Cutting a C₈H₆ hydrocarbon with one triangle and one pentagon into fragments: lower bounds in the Hubbard model

The molecule is C₈H₆, with the SMILES C=C1C=C2C(=C1)C2=C. Its eight carbons, numbered in that order, have one π orbital each, and the nine bonds are 1–2–3–4–5–6, 7–8, 2–6, 4–7 and 5–7. The Hamiltonian is H = −t Σ hᵢⱼ + U Σ nᵢ↑nᵢ↓, where hᵢⱼ = Σσ (c†ᵢσ cⱼσ + h.c.) hops along a bond. Here t = 1 and U = 12, so energies are in units of t.

We bound E₀, the lowest energy of this finite lattice model with eight π electrons, using interacting pieces of at most six atoms.

Bounds are rounded outwards (lower ones down, upper ones up). Gaps and percentages come from the printed numbers.

From above, the best determinant found, which breaks spin symmetry with |n↑ − n↓| up to 0.99, gives −1.326 and a Lanczos vector of spin 0 over 4900 determinants gives E₀ ≤ −1.851, with a hopping energy of −3.62. For a lower bound, put xᵢ = nᵢ − 1 and qᵢ = xᵢ²/2. Since Σxᵢ = 0, the on-site terms equal 12Σqᵢ, and any multiple μΣxᵢ can be subtracted. If H is cut into pieces, E₀ is at least the sum of their lowest eigenvalues, each taken over all electron numbers N and spins S (Anderson's bound).

Start with the bonds. Each term is shared equally among those of the nine pieces that contain it. Here μ = 0. Like pieces share a row.

piece | how many | N, S | energy ≥
−h₁₂ + 12q₁ + 4q₂ | 2 | 2, 0 | −0.47214
−h₂₃ + 4q₂ + 6q₃ | 4 | 2, 0 | −0.70157
−h₄₅ + 4(q₄ + q₅) | 3 | 2, 0 | −0.82843

So E₀ ≥ −2×0.47214 − 4×0.70157 − 3×0.82843 = −6.23585. The pieces' ground states disagree: ⟨q₇⟩ is 0.026 in {7, 8} but 0.073 in {5, 7} (the symmetry-averaged trial state has 0.023). Moving a little of a term to the piece where it contributes the higher energy raises the sum.

The next table tunes the shares, then adds a free-electron piece that spans the whole graph (its minimum is −Σ|one-electron levels|), and then lets overlapping pieces trade terms Sᵢ·Sⱼ, xᵢxⱼ and longer hops that cancel in the sum. Each entry has its own tuned μ. A piece that lies inside a larger one is dropped. A linking piece is a bond that those rings miss, with its neighbours if that makes at most six.

pieces | how many | atoms in each | equal | tuned | free piece | trades | gap/hopping energy | seconds
bonds | 9 | 2 | −6.236 | −6.002 | −5.788 | −5.788 | 109% | 1.4
stars (an atom and its neighbours) | 6 | 3–4 | −2.988 | −2.179 | −2.179 | −2.145 | 8.1% | 2.9
connected triples | 12 | 3 | −3.451 | −2.740 | −2.740 | −2.671 | 23% | 4.1
connected sets of four | 15 | 4 | −3.182 | −2.168 | −2.168 | −2.048 | 5.4% | 13
fused triangles and pentagons (joined in pairs where they share a bond) with linking pieces | 3 | 4–6 | −2.697 | −1.989 | −1.989 | −1.949 | 2.7% | 6.1
bonds with all their neighbours | 7 | 5 | −2.606 | −2.007 | −2.007 | −1.933 | 2.3% | 10

For the bonds with all their neighbours, the three steps remove 79%, 0% and 10% of the equal shares' gap.

Here is a whole certificate on the fused triangles and pentagons with linking pieces, with the shares from the column “trades” rounded. Here μ = −0.12. One piece is left with no terms. A piece's slack is its mean in the trial state less its bound.

piece | copies | N, S | energy ≥ | slack
−h₁₂ − 0.4(h₂₃ + h₂₆) + 12q₁ + 11.21q₂ + 0.11(q₃ + q₆) + 0.12x₁ + 0.11x₂ + 0.83(x₂x₃ + x₂x₆) − 0.19x₃x₆ + 0.09(S₂·S₃ + S₂·S₆ + S₃·S₆) | 1 | 2, 0 | −0.473 | 0.022
−0.6(h₂₃ + h₂₆ + h₄₇ + h₅₇) − (h₃₄ + h₅₆) − 0.96h₄₅ + 0.79q₂ + 11.89(q₃ + q₆) + 11.87(q₄ + q₅) + 0.75q₇ + 0.01x₂ + 0.12(x₃ + x₄ + x₅ + x₆) − 0.08x₇ − 0.83(x₂x₃ + x₂x₆) + 0.19x₃x₆ + 0.21x₄x₅ − 0.87(x₄x₇ + x₅x₇) − 0.09(S₂·S₃ + S₂·S₆ + S₃·S₆ + S₄·S₇ + S₅·S₇) − 0.07S₄·S₅ | 1 | 6, 0 | −1.013 | 0.066
−0.04h₄₅ − 0.4(h₄₇ + h₅₇) − h₇₈ + 0.13(q₄ + q₅) + 11.25q₇ + 12q₈ + 0.2x₇ + 0.12x₈ − 0.21x₄x₅ + 0.87(x₄x₇ + x₅x₇) + 0.07S₄·S₅ + 0.09(S₄·S₇ + S₅·S₇) | 1 | 2, 0 | −0.473 | 0.019

So E₀ ≥ −0.473 − 1.013 − 0.473 = −1.959. The slacks add up to 0.107, which is this certificate's gap up to rounding, and 62% of that lies in the piece on {2, 3, 4, 5, 6, 7}. The best entry in the table of all the cuts gives −1.933 ≤ E₀ ≤ −1.851.